Weighted Anderson clusters for a spin-½ Heisenberg strip with four sites and one heptagon per cell

Each cell n ∈ ℤ has spins aₙ, bₙ, cₙ and dₙ of length ½ (ħ = 1), and

H = Σₙ [aₙ·dₙ + bₙ·aₙ₊₁ + aₙ·aₙ₊₁ + cₙ·bₙ₊₁ + dₙ·cₙ₊₁].

Bound the ground-state energy per cell, e, by sharing each coupling among its copies in a finite cluster, equally and then optimally.

Gaps come from the printed, rounded bounds.

If the translates of K add up to H, then e is at least K's lowest level. All bounds are verified and rounded outwards. On the consecutive sites d₁, a₂, b₂, c₂, d₂, a₃, b₃ (written d₁…b₃), equal shares give

K = a₂·d₂ + b₂·a₃ + a₂·a₃ + c₂·b₃ + d₁·c₂.

The sectors of K begin at −(7 + 2√3)/4 ≈ −2.61603 for total spin ½ (14 multiplets), −1.957 for 3/2 (14), −0.457 for 5/2 (6) and 1.25 for 7/2 (1). So e ≥ −2.617.

On b₁…b₃, equal shares give

K = a₂·d₂ + (1/2) (b₁·a₂ + b₂·a₃ + c₁·b₂ + c₂·b₃) + a₂·a₃ + d₁·c₂.

The sectors of K begin at −2.341 for total spin ½ (42 multiplets), −2.341 for 3/2 (48), −1.687 for 5/2 (27), −0.504 for 7/2 (8) and 1.25 for 9/2 (1). So e ≥ −2.341.

On average the two lowest multiplets have ⟨b₁·a₂⟩ = −0.26 and ⟨b₂·a₃⟩ = −0.33; ⟨c₁·b₂⟩ = −0.61 and ⟨c₂·b₃⟩ = −0.25. To first order, moving part of a positive coupling to a copy with a higher mean raises the mean level. Optimizing and rounding gives

K = a₂·d₂ + 0.9 b₁·a₂ + 0.1 b₂·a₃ + a₂·a₃ + 0.1 c₁·b₂ + 0.9 c₂·b₃ + d₁·c₂.

The sectors of K begin at −2.2483 for total spin ½, −2.2483 for 3/2, −2.117 for 5/2, −0.690 for 7/2 and 1.25 for 9/2. So e ≥ −2.249. This cluster's −2.243 in the table below uses the shares before rounding.

Matrix-product states of bond dimension χ give e ≤ −1.319 (χ = 2), −1.659 (χ = 4), −1.816 (χ = 8), −1.851 (χ = 16), −1.870 (χ = 32) and −1.874 (χ = 48). For 11 of the 27 clusters tried, picked by their results, the table has the lower bound with equal shares, that level's total spin, and the bound with optimized shares. A gap is the distance to −1.874 as a fraction of |e| ≈ 1.874.

cluster | spins | states | equal shares | total spin | gap | optimized | gap | time
d₁…b₃ | 7 | 128 | −2.617 | ½ | 40% | −2.617 | 40% | 0.02 s
c₁…b₃ | 8 | 256 | −2.500 | degenerate | 33% | −2.498 | 33% | 0.03 s
a₁…a₃ | 9 | 512 | −2.347 | 3/2 | 25% | −2.306 | 23% | 0.07 s
b₁…b₃ | 9 | 512 | −2.341 | degenerate | 25% | −2.243 | 20% | 0.05 s
c₁…c₃ | 9 | 512 | −2.381 | ½ | 27% | −2.381 | 27% | 0.04 s
d₁…d₃ | 9 | 512 | −2.341 | degenerate | 25% | −2.243 | 20% | 0.05 s
a₁…b₃ | 10 | 1024 | −2.166 | 1 | 16% | −2.146 | 15% | 0.1 s
d₁…b₄ | 11 | 2048 | −2.229 | ½ | 19% | −2.137 | 14% | 0.1 s
c₁…b₄ | 12 | 4096 | −2.283 | 0 | 22% | −2.133 | 14% | 0.3 s
b₁…b₄ | 13 | 8192 | −2.221 | ½ | 19% | −2.091 | 12% | 0.5 s
a₁…b₄ | 14 | 16384 | −2.111 | 1 | 13% | −2.013 | 7.4% | 1 s

So −2.013 ≤ e ≤ −1.874. The lower bound comes from the row a₁…b₄, whose shares are listed below.

On a₁…b₄, the rounded shares below, listed from left to right, prove e ≥ −2.013. At the optimum, some state of the lowest level gives all copies of a term one mean. The means are uncertified.

term | copies' means at equal shares | new shares | common mean at the optimum | trial state
aₙ·dₙ | −0.31, −0.26, −0.60 | 0.28, 0.55, 0.17 | −0.401 | −0.389
bₙ·aₙ₊₁ | −0.49, −0.23, −0.63 | 0.38, 0.26, 0.36 | −0.444 | −0.389
aₙ·aₙ₊₁ | −0.36, −0.16, −0.22 | 0.31, 0.43, 0.26 | −0.228 | −0.192
cₙ·bₙ₊₁ | −0.69, −0.24, −0.42 | 0.07, 0.68, 0.25 | −0.476 | −0.453
dₙ·cₙ₊₁ | −0.60, −0.55 | 0.58, 0.42 | −0.464 | −0.453

Periodic rings have the uncertified energies per cell −2.0683 for 3 cells (below [−2.013, −1.874]) and −1.7597 for 4 (above).

With coupling J on dₙ·cₙ₊₁, the cluster b₁…b₃ has these rounded best shares. The upper bounds use χ ≤ 16.

J | equal-share bound | shares of bₙ·aₙ₊₁ | cₙ·bₙ₊₁ | e ≥ | e ≤
0.25 | −1.937 | 0.55, 0.45 | 0.55, 0.45 | −1.934 | −1.714
0.5 | −2.033 | 0.7, 0.3 | 0.3, 0.7 | −2.018 | −1.731
1.5 | −2.695 | 1, 0 | 0, 1 | −2.537 | −2.149
2 | −3.060 | 1, 0 | 0, 1 | −2.867 | −2.493